Cutting planes from counting electrons and coupling spins: 5 electrons in 5 orbitals of V(CN)F₂⁺

V(CN)F₂⁺, trigonal planar at the metal. It lies in the yz plane. Bond lengths in Å: V–C 2.00; C–N 1.17. We keep 5 electrons in 5 localized ROHF/def2-SVP orbitals of the doublet, and freeze the other 48. Filled in the mean field: 1 = σ(V–C), 2 = πy(C–N). Half filled: 3 = πx(C–N). Empty: 4 = πy*(C–N), 5 = πx*(C–N).

H = Σ h_pq E_pq + ½ Σ (pq|rs)(E_pq E_rs − δ_qr E_ps), where E_pq = a_p†a_q + b_p†b_q, and a and b annihilate up and down electrons. Our bounds are for this finite model, defined by these rounded integrals, with h_pq = h_qp, (pq|rs) = (qp|rs) = (rs|pq) and all others zero. All energies are in millihartree.
h11 = −2763, h22 = −2635, h33 = −2602, h44 = −2309, h55 = −2318, h24 = −111, h35 = −118
(11|11) = 648, (11|22) = 398, (11|33) = 373, (11|44) = 450, (11|55) = 470, (22|22) = 540, (22|33) = 503, (22|44) = 532, (22|55) = 483, (33|33) = 561, (33|44) = 497, (33|55) = 518, (44|44) = 556, (44|55) = 505, (55|55) = 546
(12|12) = 26, (13|13) = 16, (14|14) = 51, (15|15) = 55, (23|23) = 22, (24|24) = 158, (25|25) = 15, (34|34) = 15, (35|35) = 146, (45|45) = 22
(11|24) = 122, (11|35) = 111, (22|24) = −41, (22|35) = −39, (33|24) = −61, (33|35) = −73, (44|24) = −18, (44|35) = −23, (55|24) = 6, (55|35) = 4
(12|14) = 34, (13|15) = 28, (23|25) = −2, (23|34) = −6, (23|45) = 19, (24|35) = 122, (25|34) = 15, (25|45) = 3, (34|45) = −1

How far can a lower bound on the energy E of the lowest doublet be raised by linear inequalities that can be derived by hand, with no new matrix conditions? The variational 2-RDM (two-electron reduced density matrix) lower bound, or bootstrap, is a semidefinite program. Its unknowns are the one- and two-body moments (expectation values), and it minimizes ⟨H⟩ under conditions that the true state meets. The moments that it finds, the minimizer, need not be those of any state. They can be taken real, and averaged over spin rotations and the changes of orbitals' signs that leave H unchanged. For an open shell, averaging over rotations makes the program smaller but the bound weaker. We start with the sum rules ⟨N⟩ = 5, ⟨E_pq N⟩ = 5⟨E_pq⟩ and ⟨S²⟩ = ¾, and with ⟨O†O⟩ ≥ 0 for every O that removes two electrons (the P condition), adds two (Q) or moves one (G). At each step we try several further conditions, and keep the cheapest that gains at least half as much as the best.

For orbital 1, say, n1 = E11, m1 = 2 − n1, q1 = n1 − 1, S1 is its spin, and s1 and d1 project on single and double occupation. A configuration lists the number of electrons in each orbital. The upper bound comes from a truncated configuration-interaction (CI) trial state, here CI in the configurations 22100, 20120, 21011, 02102, 02201 and 02120, at −9008.000. Its main configurations, with their weights rounded down, are 22100 95.4%, 20120 2.3%, 21011 1.7%, 02102 0.20%, 02201 0.12%, 02120 0.10%. We build several such states with the help of full CI, which is affordable here, and pick one with a small error. Full CI also guides the search, by showing how much is left to gain. Numbers are computed in floating point unless they are called proved. Proved bounds are rounded outwards. Unproved energies and gains can be off by 1 in their last digit, as we round them so that they add up. Working uses the printed numbers, an expectation value given without working uses the unrounded moments, and a 0 may be a small number rounded.

Step 1. P, Q and G give −9026.046, which leaves a gap of 18.046. We show a few of the moments, rounded, in units of 10⁻³. We mostly pick ones that differ a lot from the trial state's, or that a test below depends on.
moment | meaning | trial state | minimizer
d4 | πy*(C–N) doubly occupied | 24 | 30
q3 | excess electrons in πx(C–N) | −16 | 296
s3 | πx(C–N) singly occupied | 981 | 692
S1·S2 | spin correlation of σ(V–C) and πy(C–N) | 0 | 8
S2·S3 | spin correlation of πy(C–N) and πx(C–N) | 0 | 5
S2·S4 | spin correlation of πy(C–N) and πy*(C–N) | −12 | −18
E42E53 | electrons from πy(C–N) to πy*(C–N) and from πx(C–N) to πx*(C–N) | −179 | −270
Against the trial state, the minimizer changes the terms of H that move no electrons by +26.92. Among the others, it saves most on moving two electrons from πy(C–N) and πx(C–N) to πy*(C–N) and πx*(C–N) (−21.00), then a pair from πx(C–N) to πx*(C–N) (−20.28).

To find the numbered tests, we scan thousands of simple inequalities at the minimizer, and pick a few that it breaks, favouring short ones with a large estimated gain.

(1) The spin of πy(C–N) can couple to πy*(C–N) only while that holds one electron, and S2·S4 is −¾ in a singlet and ¼ in a triplet. So S2·S4 ≥ −¾ s4.
⟨¾ s4 + S2·S4⟩ = ¾(6) + (−18) = −13.5, which is impossible. The trial state gives 0.8.

(2) Let T = S2 + S4, the spin of πy(C–N) and πy*(C–N), and R = S − T. They must couple to spin ½, so T·S = ½(S² + T² − R²) is 0 if T² = 0, and otherwise has these ranges: T² = ¾, −¼ to ¾; T² = 2, −½ to 1. So T² − T·S ≥ 0.
⟨T·R⟩ = ⟨S1·S2 + S2·S3 + S2·S5 + S1·S4 + S3·S4 + S4·S5⟩ = 8 + 5 + 2 + (−1) + 3 + (−2) = 15
With T·S = T² + T·R, ⟨T² − T·S⟩ = ⟨−T·R⟩ = −15, which is impossible. The trial state gives 0.8.

(3) An orbital that is empty or doubly occupied acts as a spin ½ (Anderson's pseudospin), which adding a pair flips. W = ¼[(n1 − 1)(n3 − 1) + (E13² + E31²)] is a product of the pseudospins of σ(V–C) and πx(C–N). It is ¼ or −¾ if neither is singly occupied, and otherwise 0. So W ≤ ¼(1 − s3).
⟨¼(1 − s3) − W⟩ = ⟨¼ − ¼ q3 − ¼ s3 + ¼ m1q3 − ½ E31²⟩ = 250 − ¼(296) − ¼(692) + ¼(−24) − ½(12) = −9, which is impossible. The trial state gives 9.4. Mixing in 9/18.4 ≈ 49% of the trial state would repair it, so alone it can close at most that much of the gap.

A triangle inequality says that the probabilities of an occupation pattern on three spin orbitals and of its opposite have a nonnegative sum.
A condition's cost is its number of Lagrange multipliers: one for an equation or inequality, and r(r + 1)/2 for each spin block with r rows, which makes 1000 for P, Q and G. Its gain is the rise in the bound when we add it and solve again.
condition | cost | gain
(1) alone | 1 | 0.869
(2) alone | 1 | 0.380
(3) alone | 1 | 0.325
(2) for every choice of orbitals | 10 | 0.496
(1) for every choice of orbitals | 20 | 1.088
(3) for every choice of orbitals | 20 | 0.359
all triangle inequalities | 240 | 5.046
We keep all triangle inequalities, and the gap falls to 13.000.

Step 2. The unit is now 10⁻⁴.
moment | meaning | trial state | minimizer
d5 | πx*(C–N) doubly occupied | 21 | 176
q3 | excess electrons in πx(C–N) | −163 | 1873
s3 | πx(C–N) singly occupied | 9812 | 7929
S2·S5 | spin correlation of πy(C–N) and πx*(C–N) | 27 | 75
E42E53 | electrons from πy(C–N) to πy*(C–N) and from πx(C–N) to πx*(C–N) | −1791 | −2423

(4) The spin of πy(C–N) can couple to πx*(C–N) only while that holds one electron. So S2·S5 ≤ ¼ s5.
⟨¼ s5 − S2·S5⟩ = ¼(99) − 75 ≈ −50, which is impossible. The trial state gives 19.8. So alone it can close at most 50/69.8 ≈ 72% of the gap.

(5) W = 3 S3·S5 + 2 S4·S5 vanishes unless πx*(C–N) has an unpaired electron. If only orbital 3 has one too, W ≥ −9/4, and if only 4 has, W ≥ −3/2. If both have, W is 5/4 in the quartet and −5/4 ± ½√7 in the doublets. So, rounding down, W ≥ −(21/8) s5.
⟨(21/8) s5 + 3 S3·S5 + 2 S4·S5⟩ = (21/8)(99) + 3(−75) + 2(−75) ≈ −115, which is impossible. The trial state gives 424. So alone it can close at most 115/539 ≈ 21% of the gap.

condition | cost | gain
(4) alone | 1 | 0.154
(5) alone | 1 | 0.197
(1) alone | 1 | 0.000
(4) for every choice of orbitals | 20 | 0.193
(1) for every choice of orbitals | 20 | 0.000
(5) for every choice of orbitals | 60 | 0.281
The last addition has cut the gain of (1) from 0.869 to 0.000. We keep (5) alone, and the gap falls to 12.803.

Step 3.
moment | meaning | trial state | minimizer
d4 | πy*(C–N) doubly occupied | 244 | 275
d5 | πx*(C–N) doubly occupied | 21 | 168
q3 | excess electrons in πx(C–N) | −163 | 1693
S3·S4 | spin correlation of πx(C–N) and πy*(C–N) | 0 | 97
E42E53 | electrons from πy(C–N) to πy*(C–N) and from πx(C–N) to πx*(C–N) | −1791 | −2376

(6) The spin of πx(C–N) can couple to πy*(C–N) only while that holds one electron. So S3·S4 ≤ ¼ s4.
⟨¼ s4 − S3·S4⟩ = ¼(187) − 97 ≈ −50, which is impossible. The trial state gives 44. So alone it can close at most 50/94 ≈ 53% of the gap.

(7) The spin of πx*(C–N) can't pair fully with πx(C–N) and πy*(C–N) at once. They have spin j ≤ 1, and its product with a spin ½ is at least −(j + 1)/2. So S5·(S3 + S4) ≥ −s5.
⟨s5 + S3·S5 + S4·S5⟩ = 113 + (−51) + (−72) = −10, which is impossible. The trial state gives 153. So alone it can close at most 10/163 ≈ 6% of the gap.

(8) W = 2 S2·S4 + S4·S5 vanishes unless πy*(C–N) has an unpaired electron. If only orbital 2 has one too, W ≥ −3/2, and if only 5 has, W ≥ −¾. If both have, W is ¾ in the quartet and −¾ ± ½√3 in the doublets. So, rounding down, W ≥ −(13/8) s4.
⟨(13/8) s4 + 2 S2·S4 + S4·S5⟩ = (13/8)(187) + 2(−140) + (−72) ≈ −48, which is impossible. The trial state gives 2.4.

condition | cost | gain
(6) alone | 1 | 0.027
(7) alone | 1 | 0.049
(8) alone | 1 | 0.114
(4) alone | 1 | 0.136
(6) for every choice of orbitals | 20 | 0.152
(4) for every choice of orbitals | 20 | 0.152
(7) for every choice of orbitals | 30 | 0.058
(8) for every choice of orbitals | 60 | 0.114
We keep (4) alone, and the gap falls to 12.667.

One more scan finds no promising inequality that differs much from the earlier tests, so we stop.

Erdahl's T1 condition is ⟨O†O + OO†⟩ ≥ 0 for any sum O of products of three annihilators. The three-body terms cancel. T2 is like T1, but for products of a creator followed by two annihilators. T2′ extends T2 by letting each of its two squares add its own single annihilators, on any of the same orbitals, to O.
These three additions cost 242, and close 30% of the gap. Leaving out each addition in turn would lose 5.050, 0.179 and 0.136. For comparison, P, Q and G would leave 7.259 with all of T1 at a cost of 875, or 2.700 with all of T2′ at a cost of 10455. On top of all of T2′, our inequalities would add next to nothing.

For the member of the multiplet with Sz = S, which S₊ annihilates, instead of the average over rotations, P, Q and G alone would cost 2795 and leave an energy gap of 6.485.

For the conditions that we kept, the Lagrange multipliers write H as a constant plus terms with nonnegative expectation values (a sum-of-squares certificate, too long to print). Rounding them and the trial state, checking in exact arithmetic and rounding the result outwards proves −9020.668 ≤ E ≤ −9008.000.
Evaluating the certificate in the trial state shows where the remaining gap is, rounded so as to add up: 2.536 in P, 2.046 in Q, 6.140 in G, 1.097 in all triangle inequalities, 0.762 in (5) and 0.086 in (4). Full CI gives −9009.439, so 1.439 of the gap is the trial state's own error.